The π population of C3 in 3-hydroxyfuran from density matrices under an energy cap

3-Hydroxyfuran, C₄H₄O₂, is the planar ring O–CH–C(OH)–CH–CH, numbered 1 to 5 in that order, with O6 on C3. The ring atoms lie on a circle in the yz plane, with z pointing from its centre to O1 and numbers increasing from +z towards +y, and outside bonds are radial (120° angles within substituents, O–H turned towards the next ring atom). It has O1–C2 = 1.35, C2–C3 = 1.38, C3–C4 = 1.44, C4–C5 = 1.38, C5–O1 = 1.34, C3–O6 = 1.34, C–H = 1.09 and O–H = 0.97 Å. Ĥ is the Coulomb Hamiltonian of 8 π electrons (36 more are frozen) in 6 orbitals: π₁² π₂² π₃² π₄² of Hartree–Fock (RHF) in cc-pVDZ, and the 2 virtual π combinations closest to the STO-3G space. Its rounded integrals define a finite-basis problem, not the continuum one. Energies are in mEh, with totals counted from E(RHF) = −303.490 Eh. The Fock levels are π₁ −642 (52% on O1), π₂ −571 (71% on O6), π₃ −368 (47% on C4), π₄ −301 (45% on C2), π₅ 255 (37% on C5) and π₆ 360 (41% on C3). Percentages are uncertified weights of orbitals on atoms and, below, of vectors in excitations i → a of the RHF determinant (only the largest are listed).

ψ is the lowest of 105 ¹A′ states (in Cs), and A is the π population of C3, the number of electrons in its atomic orbital. Operators are projected on these states. Atomic orbitals are the valence STO-3G functions, projected on the active orbitals and Löwdin-orthogonalized. Enclose ⟨A⟩ in ψ by semidefinite programs over the 372 elements of the one- and two-electron density matrices, given the electron number N, the spin S and an upper bound U on the energy. Bounds are rounded outwards. Widths are taken from the printed bounds; other table entries, intermediate steps and diagnostics use unrounded values.

The one-electron matrix of A has the rounded eigenvalues 0 (×5), 1. Filling the unrounded ones from either end with 4 pairs gives A₋ = 0 ≤ A ≤ A₊ = 2. Shell by shell, RHF gives 2×0.0884 (π₁) + 2×0.1261 (π₂) + 2×0.1217 (π₃) + 2×0.1717 (π₄) ≈ 1.016. Every state has ⟨O†O⟩ ≥ 0 for O ~ aa (D), a†a† (Q) and a†a (G), and ⟨O†O + OO†⟩ ≥ 0 for aaa (T1) and a†aa (T2). For O ~ a†a that keep its spin and spatial symmetry, the eigenstate ψ also obeys 15 Brillouin equations ⟨[Ĥ, O]⟩ = 0 (B) and, being the lowest, stability, ⟨[O†, [Ĥ, O]]⟩ ≥ 0 (St). So ⟨A⟩ lies between the extremes of A over all density matrices that pass these tests and have ⟨Ĥ⟩ ≤ U; no gap is needed. With U = −49.06, from full CI, verified dual solutions give these intervals, whose widths are in units of 0.0143, the distance from RHF's 1.0156 to the uncertified true 1.0299:
conditions | largest block | seconds | energy ≥ | ⟨A⟩ | width
D and occupations ≤ 2 | 21 | 0.10 | −2637 | [A₋, A₊] | 140
DQ | 21 | 0.20 | −93 | [0.72, 1.37] | 45
DQG | 36 | 0.38 | −52.1 | [0.94, 1.13] | 13
DQG + B | 36 | 0.35 | −52.1 | [1.015, 1.049] | 2.4
DQG + T1 + T2 | 216 | 6.5 | −49.078 | [1.023, 1.037] | 0.98
DQG + T1 + T2 + B | 216 | 6.0 | −49.078 | [1.0287, 1.0311] | 0.17

B removes 82% of the DQG width. It cannot raise the energy bound, since the relaxed set is closed under orbital rotations. T1 and T2 take the distance from that bound to U from 3.04 to 0.018, for which a square-root law predicts a width of 0.19×√(0.018/3.04) ≈ 0.015; it is 0.014. Keeping occupations between 0 and 2, DQG + B gives [1.009, 1.053] without D, [0.98, 1.11] without Q and [0.97, 1.14] without G.

On states of this N and S, with the squares O†O sorted by O's spin, the DQG certificates read, with rounded multipliers, A − 0.94 ⪰ 0.0151(U − Ĥ) + squares, whose mean in ψ includes 39% from singlet G, 25% from singlet Q and 17% from triplet G; and 1.13 − A ⪰ 0.0150(U − Ĥ) + squares, whose mean in ψ includes 35% from singlet G, 32% from singlet Q and 17% from triplet G. DQG's extreme one-electron density matrices (uncertified) differ most in:
element | of A | at the minimum | in ψ | at the maximum
π₄–π₆ | 0.265 | −0.035 | 0.015 | 0.064
π₃–π₆ | 0.223 | −0.043 | 0.005 | 0.052
π₂–π₆ | 0.227 | −0.035 | 0.003 | 0.042
π₄–π₅ | 0.12 | −0.015 | 0.009 | 0.036
The minimum has |⟨[Ĥ, O]⟩| = 66 for the rotation of π₄ into π₆, and a violated doublet T2 condition, led by a†(π₄) a(π₃) a(π₅). The maximum has |⟨[Ĥ, O]⟩| = 66 for the rotation of π₄ into π₆, and a violated doublet T2 condition, led by a†(π₄) a(π₃) a(π₅).

Looser caps give these intervals, beside the extremes over genuine states under the same cap:
cap U | all ¹A′ states (uncertified) | DQG | DQG + B | DQG + B + St
none | – | [A₋, A₊] | [0.18, A₊] | [0.61, 1.71]
0 (RHF) | [0.66, 1.39] | [0.65, 1.41] | [0.94, 1.14] | [0.94, 1.14]
−47.6 (CISD) | [0.97, 1.09] | [0.92, 1.14] | [1.011, 1.053] | [1.011, 1.053]
−49.06 (full CI) | [1.0258, 1.0339] | [0.94, 1.13] | [1.015, 1.049] | [1.015, 1.049]

Under the RHF and CISD caps, DQG + B gives a narrower interval than perfect knowledge of which density matrices belong to states would. With no cap, B and St leave 55% of DQG's interval, and B alone 91%. The RHF value, 1.01564, is first excluded by DQG + T1 + T2, and DQG + T1 + T2 + B proves that correlation in this space raises ⟨A⟩ by 0.0130 to 0.0155.